Lehmann's bounds on two ¹A₁ levels of Be₂H⁷⁺ (isosceles triangle with apex angle 150°, R = 0.8 bohr)

Two electrons move in the continuum around fixed nuclei: Be(1) and Be(2) are each a distance R from H, at an angle of 150°, where R = 0.8. In atomic units Ĥ = h₁ + h₂ + 1/r₁₂, with h = −∇²/2 − 4/r_Be(1) − 1/r_H − 4/r_Be(2). Energies omit the nuclear repulsion, 2·4/0.8 + 16/1.5455 ≈ 20.353. The point group is C2v, with Be(1) at (0, 0.77, −0.02), H at (0, 0, 0.18) and Be(2) at (0, −0.77, −0.02). In the sector ¹A₁ (totally symmetric), the levels are E₀ ≤ E₁ ≤ …, with each multiplet counted once. Enclose the lowest few together.

Energy bounds are rounded outwards (lower ones and ρ down, upper ones up), and certified gaps are rounded up. The height above E₀ and its percentage come from the printed bounds.

The states of h below −2.96 are counted by the eigenvalues above 1 of its Birman–Schwinger kernel. Expanding that in 1518 Sturmians, with a bound on the rest, shows that eigenvalue number 16 is at most 0.969, so there are only 15: 7×a₁ + 4×b₂ + 3×b₁ + a₂. Gaussian orbitals |i⟩ approximate those, and 2×a₁ + 3×b₂ + a₂ + b₁ more allow for correlation. Bounds on their residuals prove h ≥ Σ eᵢ|i⟩⟨i| − 2.96(1 − P), where P projects on all 22. These are the main ones used below, with their radius about the centre of charge, their mean inverse distance from each kind of centre (which shows where they sit) and their e:

orbital | √⟨r²⟩ | ⟨1/r_Be(1)⟩ | ⟨1/r_H⟩ | e
1a₁ | 0.813 | 2.22 | 1.45 | −12.146
1b₂ | 0.861 | 2.40 | 1.26 | −11.713
2a₁ | 0.827 | 1.39 | 2.01 | −6.780
3a₁ | 1.09 | 0.97 | 1.10 | −5.757
4a₁ | 1.6 | 0.82 | 0.83 | −4.713
2b₂ | 1.4 | 0.93 | 0.89 | −4.484
3b₂ | 1.7 | 0.84 | 0.69 | −4.287

Without repulsion a configuration has its bare energy, the sum of its e. A state with an electron outside P is only known to lie above −12.146 − 2.96 = −15.106, a ceiling on every bound from these orbitals. Bazley's projection restores part of the repulsion: by Cauchy–Schwarz, 1/r₁₂ is at least the operator that is (Q r₁₂ Q)⁻¹ on a set Q of configurations and 0 elsewhere, so that replacement lowers every level.

Alone in Q, a configuration is lifted by 1/⟨r₁₂⟩, which is less than its true ⟨1/r₁₂⟩, while the others stay at their bare energies. The lowest few are:

sector | configuration | bare | ⟨r₁₂⟩ | bare + 1/⟨r₁₂⟩ | ⟨1/r₁₂⟩
¹A₁ | (1a₁)² | −12.146 − 12.146 = −24.292 | 1.013 | −23.30 | 1.55
¹A₁ | (1b₂)² | −11.713 − 11.713 = −23.426 | 1.054 | −22.48 | 1.64
¹A₁ | 1a₁ 2a₁ | −12.146 − 6.780 = −18.926 | 1.018 | −17.94 | 1.44
¹A₁ | 1a₁ 3a₁ | −12.146 − 5.757 = −17.903 | 1.219 | −17.08 | 1.05
¹A₁ | 1a₁ 4a₁ | −12.146 − 4.713 = −16.859 | 1.627 | −16.24 | 0.821
¹A₁ | 1b₂ 2b₂ | −11.713 − 4.484 = −16.197 | 1.433 | −15.50 | 0.968
¹A₁ | 1b₂ 3b₂ | −11.713 − 4.287 = −16.000 | 1.755 | −15.43 | 0.830

That projection supplies a ρ ≤ Eₙ. Take the lowest n Ritz functions ψ of K correlated Gaussians, with upper bounds λ and residuals r = (Ĥ − λ)ψ. If their matrix of (Ĥ − x)(Ĥ − ρ) has k negative eigenvalues, then at least k levels lie between x and ρ, so Eₙ₋ₖ > x. That is Lehmann's bound. Even with half its kinetic energy, h is certified to stay above −23. So with T the electrons' kinetic energy and any s > 0, Ĥ + c ≥ (T + s)/2 for c = 46 + s/2. Dividing the product by Ĥ + c gives a weighted bound, in which (ρ + c)μ takes the place of ‖r‖² when x is near λ, for a certified μ ≥ 2⟨r|(T + s)⁻¹|r⟩. For comparison, "one by one" estimates the gap from applying that to single functions from the top down, each taking as its ρ the better of the result for the level above and Bazley's bound on it.

¹A₁ has 9·10/2 (a₁⊗a₁) + 7·8/2 (b₂⊗b₂) + 4·5/2 (b₁⊗b₁) + 2·3/2 (a₂⊗a₂) = 86 configurations. With Q made from the lowest orbitals:

orbitals | size of Q | E₀ ≥ | E₁ ≥ | E₂ ≥
1 | 1 | −23.426 | −23.305 | −18.926
2 | 2 | −23.329 | −21.924 | −18.926
3 | 4 | −23.321 | −21.855 | −17.903
4 | 7 | −23.319 | −21.851 | −17.837
6 | 12 | −23.308 | −21.840 | −17.829
9 | 18 | −23.308 | −21.811 | −17.824
15 | 45 | −23.306 | −21.795 | −17.772
18 | 60 | −23.295 | −21.758 | −17.765
22 | 86 | −23.287 | −21.658 | −17.706

Take n = 2, ρ = −17.706, s = 10 and c = 51. In brackets is each Ritz value's gap to its weighted lower bound, with both rounded outwards:

K | λ₀ | λ₁ | seconds
8 | −23.162 (1.228) | −21.310 (1.979) | 0.3
16 | −23.245 (0.234) | −21.401 (0.392) | 0.6
32 | −23.260 (0.033) | −21.419 (0.052) | 1.5
64 | −23.2621 (0.0033) | −21.4213 (0.0061) | 4.7
128 | −23.26234 (0.00030) | −21.42162 (0.00054) | 16
256 | −23.262359 (0.000037) | −21.421641 (0.000082) | 74

At K = 256, the certified gaps compare with the estimates from the matrix's diagonal alone:

level | ‖r‖²/(ρ − λ) | unweighted gap | μ(ρ + c)/(ρ − λ) | weighted gap | one by one
E₀ | 1.44/5.556359 ≈ 0.26 | 0.27 | 6.04×10⁻⁶·33.294/5.556359 ≈ 3.6×10⁻⁵ | 0.000037 | 9.7×10⁻⁵
E₁ | 1.44/3.715641 ≈ 0.39 | 0.39 | 9.05×10⁻⁶·33.294/3.715641 ≈ 8.1×10⁻⁵ | 0.000082 | 8.1×10⁻⁵

level | leading configurations (uncertified) | best enclosure | height above E₀
E₀ | (1a₁)² 74%, (1b₂)² 25% | [−23.262396, −23.262359] | —
E₁ | (1b₂)² 72%, (1a₁)² 25% | [−21.421723, −21.421641] | [1.840636, 1.840755] (±0.0032%)